A strict-correlation bound on the ground state of three electrons hopping on 9 sites of a simple cubic lattice

A finite lattice model has three spin-polarized electrons, at most one per site. The sites are A (1,0,0), B (1,1,0), C (1,1,1), D (0,2,1), E (1,2,1), F (1,1,2), G (1,2,2), H (1,2,3), J (2,2,3). The Coulomb pair energy 60/r is rounded to w = 60, 42, 35, 30, 27, 24, 21, 19, 18, 17, 16 at squared distances r² = 1, 2, 3, 4, 5, 6, 8, 10, 11, 13, 14. With n_i counting the particles on site i, the Hamiltonian is Ĥ = T + W, where W is the total repulsion and T hops with amplitude −t = −15 along the bonds AB, BC, CE, CF, DE, EG, FG, GH, HJ. E₀ is its lowest eigenvalue.

Bounds are rounded outwards (lower ones down, upper ones up). Gaps come from the printed numbers.

The pair energies are
   B  C  D  E  F  G  H  J
A 60 42 24 27 27 21 17 16
B    60 35 42 30 27 19 18
C       42 60 60 42 27 24
D          60 35 42 27 21
E             42 60 30 27
F                60 42 35
G                   60 42
H                      60

Upper bounds. Without hopping, the best configuration (list of occupied sites) is ADJ, with repulsion 24 + 16 + 21 = 61, so E₀ ≤ 61. A trial vector from diagonalizing 84 states gives E₀ ≤ 16.20, with ⟨n⟩ = A 0.64, B 0.33, C 0.15, D 0.27, E 0.39, F 0.09, G 0.16, H 0.43, J 0.53 (rounding makes them total 2.99). Gaps are relative to the 44.80 that hopping gains.

Lower bounds. For any potential u, Ĥ = (T + Σ u_i n_i) + (W − Σ u_i n_i). The first part describes free fermions, and is at least the sum of its lowest filled levels, which are rounded down here. The second is classical, and is at least its minimum over the 84 configurations.
1. Take u = 0. The filled levels sum to −35.65 − 21.22 − 15.00 = −71.87. The classical minimum is 61, at ADJ. So E₀ ≥ −10.87 (gap 60%).
2. Take the mean field of the trial occupations, Σ_{j≠i} w_ij ⟨n_j⟩, rounded and shifted: u = (0, 33, 53, 24, 32, 43, 52, 20, 7). The filled levels sum to −6.58 − 4.67 + 5.95 = −5.30. The classical minimum is 117 − 128 = −11, at BFG. So E₀ ≥ −16.30 (gap 73%).
3. Maximize over u, which is Kohn–Sham theory with the strictly correlated functional, and round: u = (5, 18, 31, 11, 19, 20, 24, 5, 0). The filled levels sum to −18.00 − 10.59 − 4.74 = −33.33. The classical minimum is 105 − 60 = 45, at ACG (tied with ACH, ADJ, AEH, BDJ, BFJ, BGJ and CDJ). So E₀ ≥ 11.67 (gap 10%).

Before u is rounded, mixtures of the free ground states and of the classical minima share one density, A 0.60, B 0.35, C 0.17, D 0.20, E 0.36, F 0.13, G 0.22, H 0.45, J 0.52 (uncertified). The determinant of the filled levels is itself a trial state, with energy at most 17.6. The gap of 4.53 has two sources: the trial vector lies 0.94 above step 3's sum of levels and 3.59 above its classical minimum. Eight of the vector's likeliest configurations are
configuration | repulsion W | Σu | W − Σu above its minimum | probability
AEJ | 27 + 16 + 27 = 70 | 24 | 1 | 0.131
AEH | 27 + 17 + 30 = 74 | 29 | 0 | 0.116
ADJ | 24 + 16 + 21 = 61 | 16 | 0 | 0.080
ADH | 24 + 17 + 27 = 68 | 21 | 2 | 0.073
BEJ | 42 + 18 + 27 = 87 | 37 | 5 | 0.063
BEH | 42 + 19 + 30 = 91 | 42 | 4 | 0.054
AGJ | 21 + 16 + 42 = 79 | 29 | 5 | 0.047
BDJ | 35 + 18 + 21 = 74 | 29 | 0 | 0.046

Changing the hopping, with u optimized anew and each gap relative to that hopping's gain:
t | E₀ ≥, with u = 0 | E₀ ≥, best u | E₀ ≤ | gap
1 | 56.2 | 60.618 | 60.671 | 16%
3 | 46.6 | 57.709 | 58.156 | 16%
10 | 13.0 | 33.43 | 36.79 | 14%
15 | −10.9 | 11.67 | 16.20 | 10%
30 | −82.8 | −57.39 | −51.42 | 5.3%
100 | −418.1 | −389.68 | −382.44 | 1.6%